Ground-space overlaps and the gap of an anisotropic spin-½ ladder with an exact ground state

On an infinite chain with the rung singlet |s⟩ and the rung triplets |+⟩, |0⟩, |−⟩, Ω has amplitudes ⋯A(s₁)A(s₂)⋯, where
A(s) = [[4,0], [0,4]]
A(+) = [[0,18], [0,0]]
A(0) = [[2,0], [0,−2]]
A(−) = [[0,0], [−1,0]]
In H = Σhᵢ, each h projects 2 adjacent sites on the kernel of their density matrix in Ω. Bound the bulk gap Δ.

All bounds are rounded outwards (lower ones down, upper ones up). Percentages come from the printed bounds.

The entries of A(s₁)A(s₂) give the 2-site states that occur in Ω:
(1,1): 16|ss⟩ + 8|s0⟩ − 18|+−⟩ + 8|0s⟩ + 4|00⟩
(1,2): 72|s+⟩ + 72|+s⟩ − 36|+0⟩ + 36|0+⟩
(2,1): −4|s−⟩ + 2|0−⟩ − 4|−s⟩ − 2|−0⟩
(2,2): 16|ss⟩ − 8|s0⟩ − 8|0s⟩ + 4|00⟩ − 18|−+⟩
They span 4 of 16 dimensions. Products of length 1 span all 2×2 matrices and 2 sites have exactly 4 zero-energy states. So on any longer stretch those differ only by their end indices, and Ω is the infinite chain's only one.

Lower bounds. Let εₘ be the least nonzero level of m consecutive terms with open ends. Terms more than 1 apart commute, so their products are ≥ 0, and ‖h‖ ≤ 1. Squaring the block and adding its translates, as Knabe did, then gives Δ ≥ (mεₘ − 1)/(m − 1). A semidefinite program also finds a γ for which H² − γH splits into positive m-term pieces and positive distant products, so Δ ≥ γ.
m | largest matrix | εₘ ≥ | Knabe | unknowns in the program | γ | seconds
2 | 20 | 7/10 | 2/5 | 24 | 0.4164 | 0.05
3 | 70 | 0.5842 | 0.3763 | 425 | 0.4233 | 0.3
4 | 252 | 0.5289 | 0.371 | – | not run | 0.08
5 | 924 | 0.4982 | 0.372 | – | not run | 2

The transfer map E(X) = ΣA(s)XA(s)ᵀ is [[20,324], [1,20]] on X₁₁,X₂₂ and 12 on X₁₂ (likewise transposed). From (x − 2)(x − 12)²(x − 38) = 0 its top eigenvalue is λ = 38, with left eigenvector L = diag(1, 18) and right R = diag(18, 1). The next in modulus is 12, so the correlation length is 0.868.

Inner products of n-site ground states are entries of Eⁿ, here block by block:
E²: [[724,12960], [40,724]]; 144
They fix δ = ‖G_XY G_YZ − G_XYZ‖, where G projects on the zero-energy states of adjacent stretches X, Y, Z. Following Fannes, Nachtergaele and Werner, cover the chain by blocks XY of m terms, s = |X| = |Z| sites apart. Each is at least εₘ(1 − G), and those projectors add up to an operator with gap at least 1 − 2δ. Averaging over the s placements gives Δ ≥ (s/m)εₘ(1 − 2δ):
2+1+2 sites: δ ≤ 0.315, Δ ≥ (2/2)·7/10·0.37 ≥ 0.259
2+2+2 sites: δ ≤ 0.0995, Δ ≥ (2/3)·0.5842·0.801 ≥ 0.311
3+2+3 sites: δ ≤ 0.0998, Δ ≥ (3/4)·0.5289·0.8004 ≥ 0.317
3+3+3 sites: δ ≤ 0.0315, Δ ≥ (3/5)·0.4982·0.937 ≥ 0.280
Nachtergaele's martingale method instead sorts an excitation by the leftmost site Z at which it leaves the ground space. If YZ has n sites and m terms, X is infinite and δ√n < 1, then Δ ≥ εₘ(1 − δ√n)²/m:
∞+2+1 sites: δ ≤ 0.0971, δ√3 ≤ 0.169, Δ ≥ 7/10·0.831²/2 ≥ 0.241
∞+3+1 sites: δ ≤ 0.0307, δ√4 ≤ 0.062, Δ ≥ 0.5842·0.938²/3 ≥ 0.171
∞+4+1 sites: δ ≤ 0.00968, δ√5 ≤ 0.022, Δ ≥ 0.5289·0.978²/4 ≥ 0.126
∞+5+1 sites: δ ≤ 0.00306, δ√6 ≤ 0.008, Δ ≥ 0.4982·0.992²/5 ≥ 0.0980

One site has density matrix [[16,0,0,0], [0,9,0,0], [0,0,4,0], [0,0,0,9]]/38. A single mode Σₓe^(ikx)(Oₓ − ⟨O⟩)Ω is orthogonal to Ω, so Δ is at most its energy f/S, where f and S are the Fourier sums over all x of ⟨O₀†HOₓ⟩ and of the connected Cₓ = ⟨O₀†Oₓ⟩. The 9 best distinct bounds from Sᶻ and the |s⟩⟨t|, with k the best multiple of π/2 or π/3 for each O:
O | ⟨O⟩ | C₀, C₁, C₂ | f | k | S | Δ ≤
Sᶻ | 0 | 9/19, −81/361, −81/6859 | 0.489 − 0.489 cos k | π/3 | 90/343 | 0.932
|s⟩⟨+| | 0 | 9/38, 36/361, 216/6859 | 0.255 + 0.0928 cos k | 0 | 261/494 | 0.659
|s⟩⟨0| | 0 | 2/19, 16/361, 16/6859 | 0.1135 + 0.07135 cos k | 0 | 34/171 | 0.930
|+⟩⟨s| | 0 | 8/19, 36/361, 216/6859 | 0.5985 + 0.08497 cos k | 0 | 176/247 | 0.960
|+⟩⟨+| | 9/38 | 261/1444, −81/1444, −81/27436 | 0.244 − (45/361) cos k | 2π/3 | 0.239 | 1.29
|+⟩⟨0| | 0 | 2/19, −9/361, −54/6859 | 0.150 − 0.0877 cos k | π/3 | 503/5377 | 1.14
|+⟩⟨−| | 0 | 9/38, 0, 0 | 774/1805 − (81/1805) cos k | 0 | 9/38 | 154/95
|0⟩⟨s| | 0 | 8/19, 16/361, 16/6859 | 0.721 + 0.0470 cos k | 0 | 88/171 | 1.50
|0⟩⟨+| | 0 | 9/38, −9/361, −54/6859 | 0.405 − 0.0920 cos k | π/3 | 0.225 | 1.60
Optimizing a plane wave of one tensor that replaces the A's on 1, 2, 3, 4 sites (12, 48, 192, 768 parameters, 5 s) gives Δ ≤ 0.4256, 0.4255, 0.4254, 0.4254 at k = 0.

So 0.4233 ≤ Δ ≤ 0.4254, a width of 0.49% of the upper bound. Overlapping blocks reach 75% of the upper bound, and the martingale method 57%.